The ²K terms of g¹⁵ with Coulomb repulsion in a trap: a test of Hund's first rule by pair counting

15 electrons occupy the 18 states of one l = 4 shell, without spin–orbit coupling. With n_λ the number of pairs of orbital angular momentum λ,
H = 100 n₀ + 37 n₁ + 25 n₂ − 2 n₃ − 5 n₄ − 21 n₅ − 14 n₆ − 21 n₇ + 26 n₈,
scaled and rounded from Coulomb repulsion between nodeless oscillator orbitals, less its monopole part. Bound E, the lowest of the two ²K terms, and compare it with the term that Hund's rules pick.

Bounds are rounded outwards (lower ones down, upper ones up), and the distance to Hund's term up. Gaps and percentages come from the printed numbers.

Hund's term ⁴M occurs once and contains the determinant with m = 4, …, −4 up and m = 4, 3, 2, 1, 0, −1 down. That has n₀ = 2/3, n₁ = 6, n₂ = 10/3, n₃ = 14, n₄ = 6, n₅ = 295/13, n₆ = 26/3, n₇ = 420/13 and n₈ = 34/3, so E(⁴M) ≈ −667.67.

Minimizing ⟨H⟩ over mean n_λ ≥ 0, under conditions that every state obeys, bounds E from below. Of the 105 pairs, spin 1/2 makes Y = n₁ + n₃ + n₅ + n₇ = S(S + 1)/2 + 3·15·13/8 = 147/2 triplets. L = 7 fixes X = 2 n₁ + 6 n₂ + 12 n₃ + 20 n₄ + 30 n₅ + 42 n₆ + 56 n₇ + 72 n₈ at 56 + 15·13·20 = 3956. So E ≥ −1984.5, at n₅ ≈ 57.04, n₆ = 63/2 and n₇ = 214/13. The squares of the charge and spin multipoles of rank k ≤ 8 can't be negative: G_k = 15 + 2 Σ R_k n_λ ≥ 0 and G′_k = 45 + 2 (Σ_(λ odd) − 3 Σ_(λ even)) R_k n_λ ≥ 0, with the 6j symbol R_k = 9(−1)^λ{4 4 λ; 4 4 k}. The three holes form pairs too. In a channel of w = 2λ + 1 (singlet) or 3(2λ + 1) (triplet) states, reordering the operators counts h_λ = n_λ + w(1 − 2·15/18) ≥ 0 of them, so n₀ ≥ 2/3, n₁ ≥ 6, n₂ ≥ 10/3, n₃ ≥ 14, n₄ ≥ 6, n₅ ≥ 22, n₆ ≥ 26/3, n₇ ≥ 30 and n₈ ≥ 34/3. With v particles unpaired (the seniority), the quasi-spin Casimir gives n₀ = (15 − v)(5 − v)/36. Only v = 3 occurs here, so n₀ = 2/3.

Each step imposes the violated condition that raises the bound most. Only the closest runners-up are named, and bounds come from the unrounded minima.
1. G₂ = 15 + (1540 n₀ + 1309 n₁ + 883 n₂ + 334 n₃ − 230 n₄ − 665 n₅ − 791 n₆ − 392 n₇ + 784 n₈)/770 is −75.0 there. Imposing G₂ ≥ 0 gives E ≥ −1048.3, at n₂ ≈ 13.01, n₃ ≈ 13.82, n₄ ≈ 18.49 and n₇ ≈ 59.68. In its place, n₈ ≥ 34/3 would give −1531.2, n₁ ≥ 6 would give −1636.5 and G′₆ (which was −45) would give −1660.7.
2. G₄ = 15 + (2002 n₀ + 1001 n₁ − 299 n₂ − 949 n₃ − 467 n₄ + 581 n₅ + 721 n₆ − 784 n₇ + 196 n₈)/1001 is −57.4 there. Imposing G₄ ≥ 0 gives E ≥ −751.5, at n₂ ≈ 22.96, n₅ ≈ 34.98, n₆ = 1/10, n₇ ≈ 38.52 and n₈ ≈ 8.44. In its place, n₅ ≥ 22 would give −869.2, n₈ ≥ 34/3 would give −909.9 and G′₇ (which was −33) would give −912.2.
3. Imposing n₀ ≥ 2/3 gives E ≥ −722.0, at n₀ = 2/3, n₂ ≈ 22.50, n₅ ≈ 33.73, n₆ ≈ 0.607, n₇ ≈ 39.77 and n₈ ≈ 7.73. In its place, G′₂ (which was −109) would give −728.5.
4. G′₂ = 45 − (4620 n₀ − 1309 n₁ + 2649 n₂ − 334 n₃ − 690 n₄ + 665 n₅ − 2373 n₆ + 392 n₇ + 2352 n₈)/770 is −108 there. Imposing G′₂ ≥ 0 gives E ≥ −699.4, at n₀ = 2/3, n₂ ≈ 3.49, n₃ ≈ 25.34, n₅ ≈ 25.31, n₆ ≈ 12.55, n₇ ≈ 22.85 and n₈ ≈ 14.79. In its place, G₆ (which was −39) would give −700.6.
5. Imposing n₄ ≥ 6 gives E ≥ −693.1, at n₀ = 2/3, n₁ ≈ 0.855, n₃ ≈ 24.07, n₄ = 6, n₅ ≈ 27.26, n₆ ≈ 8.47, n₇ ≈ 21.32 and n₈ ≈ 16.36. In its place, G′₄ (which was −19) would give −698.2.
6. Imposing n₁ ≥ 6 gives E ≥ −692.3, at n₀ = 2/3, n₁ = 6, n₂ ≈ 7.44, n₃ ≈ 9.78, n₄ = 6, n₅ ≈ 21.32, n₆ ≈ 8.94, n₇ ≈ 36.40 and n₈ ≈ 8.45. In its place, G₇ (which was −15) would give −692.6.
7. Imposing n₈ ≥ 34/3 gives E ≥ −686.3, at n₀ = 2/3, n₁ = 6, n₂ ≈ 2.73, n₃ ≈ 10.88, n₄ ≈ 11.98, n₅ ≈ 24.25, n₆ ≈ 4.79, n₇ ≈ 32.37 and n₈ = 34/3. In its place, n₃ ≥ 14 would give −688.6.
8. G′₆ = 45 − (8580 n₀ + 143 n₁ − 4407 n₂ − 442 n₃ + 3090 n₄ + 1205 n₅ + 1803 n₆ + 152 n₇ + 48 n₈)/1430 is −4.0 there. Imposing G′₆ ≥ 0 gives E ≥ −675.9, at n₀ = 2/3, n₁ = 6, n₂ ≈ 3.33, n₃ ≈ 11.04, n₄ ≈ 10.17, n₅ ≈ 24.67, n₆ ≈ 5.99, n₇ ≈ 31.79 and n₈ = 34/3. In its place, n₂ ≥ 10/3 would give −675.9.
9. Imposing n₃ ≥ 14 gives E ≥ −675.5, at n₀ = 2/3, n₁ = 6, n₂ ≈ 2.32, n₃ = 14, n₄ ≈ 8.35, n₅ ≈ 22.60, n₆ ≈ 8.82, n₇ ≈ 30.90 and n₈ = 34/3. In its place, G₅ (which was −5.8) would give −675.5.
10. Imposing n₂ ≥ 10/3 gives E ≥ −657.2, at n₀ = 2/3, n₁ = 6, n₂ = 10/3, n₃ = 14, n₄ = 6, n₅ = 603/26, n₆ = 61/6, n₇ = 394/13 and n₈ = 34/3.
Now all 25 hold. The linear program's multipliers give a certificate, in which no term after the first is negative in this sector. Using Σ n_λ = 105,
H = −3943/6 + 114 h₀ + 9 h₄ + 58 h₁ + 40 h₈ + 19 h₃ + 39 h₂ − 7 (Y − 147/2) ≥ −3943/6.

The best ²K vector in 9 determinants, with n_λ ≈ 0.67, 6.00, 3.33, 14.21, 6.26, 22.65, 9.89, 30.65, 11.35, gives E ≤ −650.2. Its excess of 7.0 over −657.2 comes from the certificate's terms (multiplier times value in the unrounded state), led by 19·0.205 for h₃ (56%), 9·0.257 for h₄ (33%) and 40·0.0177 for h₈ (10%). The other 1% is rounding. The linear program (6 ms) leaves a gap of 40% of 17.5, that vector's distance to ⁴M. For O cubic in the fermion operators, O†O + OO† ≥ 0 has no three-body part. These T1 and T2 conditions (0.1 s) raise the bound to −655.6 (gap 31%).
So 12.0 ≤ E − E(⁴M) ≤ 17.5, with the lower bound from the run with T1 and T2, whose own certificate isn't printed. The ²K terms obey Hund's first rule, as is proved from step 10 on.

Lower and upper bounds on the lowest term of each of these types, measured from ⁴M:
term | how many | linear program | + T1, T2 | at most
²F | 2 | 27.1 | 27.1 | 61.4
²G | 3 | 21.8 | 21.8 | 32.6
²H | 3 | 17.7 | 17.7 | 26.9
²I | 2 | 12.8 | 14.0 | 43.0
²K | 2 | 10.4 | 12.0 | 17.5
²L | 2 | 10.4 | 10.4 | 15.3
²M | 1 | 14.4 | 16.6 | 54.6
²N | 1 | 41.1 | 41.1 | 41.3
²O | 1 | 70.4 | 70.4 | 70.6